Vibrational levels v = 0 to 8 of ⁹Be²⁷Al⁻

The ³Σ⁻ state of ⁹Be²⁷Al⁻, not rotating and with electron spin ignored, is modelled in cm⁻¹ on the whole line by

H = −4.891 d²/dx² + V, V = 10380y² + 800y³ − 500y⁴ − 600y⁵, y = 1 − e⁻ˣ < 1.

Here x = 1.4(r − 2.321) for a bond length r in Å, and the reduced mass 6.7557 u gives the kinetic coefficient K = 4.891. V was fitted to CCSD(T)/def2-TZVPPD energies from 1.96 to 3.01 Å (rms error 4 cm⁻¹ about its unrounded minimum) and made to keep a single well outside that range; the rounded numbers define H.

Enclose the eigenvalues E₀ < … < E₈. Could a single Morse curve have these 9 levels? All claims are about this model, not about experiment.

Bounds, including derived ones and any figure marked "at least", are rounded outwards (lower ones down, upper ones up). Unless stated otherwise, widths and differences come from the printed numbers.

A lower bound on E₈ from a trial function needs one on E₉ first. The Morse curve M = 9890(y + 0.0104)² − 19 lies under V, since V − M ≈ 17.93 − 205.7y + 490y² + 800y³ − 500y⁴ − 600y⁵ is never negative for y ≤ 1 (Sturm's theorem). Its levels, 444.4473(v + ½) − 4.891(v + ½)² − 19, are lower bounds by the min–max principle: E₀ ≥ 202.0, E₁ ≥ 636.6, E₂ ≥ 1061.5, E₃ ≥ 1476.6, E₄ ≥ 1881.9, E₅ ≥ 2277.5, E₆ ≥ 2663.2, E₇ ≥ 3039.2, E₈ ≥ 3405.4 and E₉ ≥ 3761.8.

As trial functions take φ_v = exp(−(45.6 − v)x − 45.8e⁻ˣ) L_v^(91.2 − 2v)(91.6e⁻ˣ), with L a Laguerre polynomial. They are the eigenfunctions of a Morse curve close to 10260(y + 0.00655)², and their mean energies ε and variances σ² are rational. Kato's inequalities, ε − σ²/(β − ε) ≤ E_v ≤ ε + σ²/(ε − α) for E_(v−1) ≤ α < ε < β ≤ E_(v+1), pass each level's best bound so far to its neighbour. Going down, the first step is 3482.086 − 479.47/(3761.8 − 3482.086) for E₈. Going up from E₀ ≤ 224.30, the first step is 665.225 + 295.6/440.925 for E₁.

v | ε | σ² | lower | upper
0 | 224.292 | 136.4 | 223.98 | 224.30
1 | 665.225 | 295.6 | 664.53 | 665.90
2 | 1096.698 | 308.5 | 1095.96 | 1097.42
3 | 1518.619 | 262.5 | 1517.98 | 1519.25
4 | 1930.901 | 215.3 | 1930.36 | 1931.43
5 | 2333.462 | 201.6 | 2332.94 | 2333.97
6 | 2726.226 | 238.9 | 2725.60 | 2726.84
7 | 3109.123 | 332.5 | 3108.22 | 3110.00
8 | 3482.086 | 479.47 | 3480.37 | 3483.38

Lehmann's method uses all functions at once: if (H − λ)(H − 3761.8) is negative on a j-dimensional space, at least j levels lie between λ and 3761.8, and as at most 9 lie below that, E_(9−j) > λ. Take exp(−(37.6 + k)x − 45.8e⁻ˣ) for k = 0, …, N − 1, which span φ₀ to φ₈ at N = 9. With Ritz values from above, the widths for some of the levels, in parts per million of the fundamental (441.1 cm⁻¹), are as follows. The first row is the table above, and the others are taken before rounding. Only the first row's time includes optimizing the exponents.

functions | E₀ | E₁ | E₄ | E₆ | E₇ | E₈ | time
one each | 730 | 3100 | 2400 | 2800 | 4000 | 6800 | 800 ms
N = 9 | <0.001 | 0.0083 | 39 | 360 | 800 | 2900 | 10 ms
N = 13 | <0.001 | <0.001 | <0.001 | 0.027 | 0.062 | 23 | 10 ms
N = 17 | <0.001 | <0.001 | <0.001 | <0.001 | <0.001 | 0.0042 | 20 ms

For v = 2, 3 and 4, ε is provably below E_v (by up to 0.069), so the mean alone would have been a false upper bound. The best of these enclosures for ⁹Be²⁷Al⁻, rounded outwards, are:

v | E_v | E_v − 2E_(v−1) + E_(v−2)
0 | [223.99977, 223.99978] | –
1 | [665.14943, 665.14944] | –
2 | [1096.73355, 1096.73356] | [−9.56556, −9.56552]
3 | [1518.68751, 1518.68752] | [−9.63018, −9.63014]
4 | [1930.94778, 1930.94779] | [−9.69371, −9.69367]
5 | [2333.45214, 2333.45215] | [−9.75593, −9.75589]
6 | [2726.13995, 2726.13996] | [−9.81657, −9.81653]
7 | [3108.95249, 3108.95250] | [−9.87529, −9.87525]
8 | [3481.83313, 3481.83314] | [−9.93192, −9.93188]

A Morse spectrum has equal second differences, so these levels are not one. Extrapolating it from the lowest three gives 28E₂ − 48E₁ + 21E₀ for v = 8. That lies in [3485.36145, 3485.36242], and is too high by at least 3.5 cm⁻¹.

Gaps and ratios use the printed bounds unless stated. Intermediate decimals and uncertified values are each rounded from full precision.